How low can the lattice energy of rigid-ion Gd₂O₂S be, over all crystal structures?

Ions are modelled as classical hard spheres with central point charges: Gd³⁺ of radius 1 Å, O²⁻ of radius 1.4 Å and S²⁻ of radius 1.85 Å. Two ions that don't overlap have the energy Z_i Z_j/r, with r in Å, so the unit is e²/(4πε₀ Å), about 14.4 eV. The radii only define a model, which needn't reproduce a real compound. Bound E₀, the infimum of the Ewald energy per formula unit over all periodic arrangements with the composition Gd₂O₂S, at any density and with any cell.

Bounds are rounded outwards (lower ones down, upper ones up), and the separate crystals' energies up. Gaps come from the printed bounds, as does the final percentage saved, which is rounded up.

Onsager spreads each charge over its ion's surface. By Newton's theorem no pair energy changes, and the total with the self-energies Z²/(2R) is a nonnegative field energy. So E₀ ≥ −(18/1 + 8/1.4 + 4/1.85)/2 ≈ −(18 + 5.7143 + 2.1622)/2 ≥ −12.94. Shells of like sign may overlap, since that only lowers their repulsion. So the cations' shells can grow by δ if the anions' shrink by δ. The best δ solves 18/(1 + δ)² = 8/(1.4 − δ)² + 4/(1.85 − δ)², and δ = 0.38 gives E₀ ≥ −(18/1.38 + 8/1.02 + 4/1.47)/2 ≈ −(13.0435 + 7.8431 + 2.7211)/2 ≥ −11.81.

The contact distances are Gd–Gd 2, Gd–O 2.4, Gd–S 2.85, O–O 2.8, O–S 3.25, S–S 3.7, and the radius ratios are 0.71 and 0.54. Each structure type (or its antitype) below has its free parameters tuned within a range and is shrunk until ions touch. Only the nearest shells are listed.
type | O around Gd | S around Gd | touching, to 0.5% | volume (Å³) | E, at most
La₂O₂S (c/a = 1.58) | 4 at 2.40, 1 at 3.94 | 3 at 2.85, 3 at 4.93 | Gd–O, Gd–S, O–S | 88.7 | −10.056
The first is P-3m1 with a = 4.018 and c/a = 1.578, Gd at (1/3, 2/3, 0.262), O at (1/3, 2/3, 0.641), S at (0, 0, 0). Separate crystals, (2/3) Gd₂O₃ (corundum type, −10.427 each) + (1/3) Gd₂S₃ (corundum type, −8.768 each), give −9.874.
The La₂O₂S type lies 1.754 above the better smearing bound. No shells overlap in it, so all of that is field energy.

More generally, replace each pair energy by a smooth h_ij(r) that is no larger beyond contact. If the matrix of Fourier transforms ĥ_ij(k) is positive semidefinite, the sum of h over all pairs and self-pairs is a sum of squares over k, so E₀ ≥ −[2h_GdGd(0) + 2h_OO(0) + h_SS(0)]/2. A semidefinite program takes h_ij as a Gaussian-smoothed pair energy plus a polynomial in r² times a Gaussian, and interval arithmetic verifies it. Its dual is the relaxed optimum, a set of neighbour shells (uncertified, and counted only above 0.02 neighbours) that no crystal need have. Gaps are relative to the best lattice energy found.
method | O touching Gd | S touching Gd | h_GdGd(0), h_OO(0), h_SS(0) | lower bound | gap | seconds (per Gaussian width)
ionic radii | – | – | 9.000, 2.857, 2.162 | −12.94 | 29% | –
shifted radii | – | – | 6.522, 3.922, 2.721 | −11.81 | 17% | –
degree 3 | 7.27 | 2.64 | 6.075, 3.467, 2.512 | −10.798 | 7.4% | 1.5
degree 7 | 6.44 | 2.56 | 5.5695, 3.7053, 2.5690 | −10.560 | 5.0% | 2.1
degree 15 | 6.35 | 2.49 | 5.4245, 3.7988, 2.6169 | −10.532 | 4.7% | 3.9
degree 23 | 6.35 | 2.49 | 5.422, 3.800, 2.618 | −10.531 | 4.7% | 7.0
So −10.531 ≤ E₀ ≤ −10.056.

nearest shells | relaxed optimum | La₂O₂S type
Gd around Gd | 12 at 3.57, 10.9 at 5.32 | 3 at 3.81, 9 at 4.02–4.05
O around Gd | 6.35 at 2.40, 8.38 at 4.35 | 4 at 2.40, 1 at 3.94
S around Gd | 2.49 at 2.85, 3.34 at 4.98 | 3 at 2.85, 3 at 4.93
O around O | 7.57 at 2.80, 15.5 at 4.42 | 3 at 2.93, 6 at 4.02
S around O | 3.49 at 3.25, 6.3 at 4.89 | 3 at 3.25, 3 at 4.68
S around S | 2.65 at 5.35, 11.3 at 6.72 | 6 at 4.02, 2 at 6.34
Without the hard cores between like charges, the bound falls to −10.556, and the optimum has O–O pairs at 2.70.

So forming Gd₂O₂S from the separate crystals above can save at most 6.7% of their lattice energy.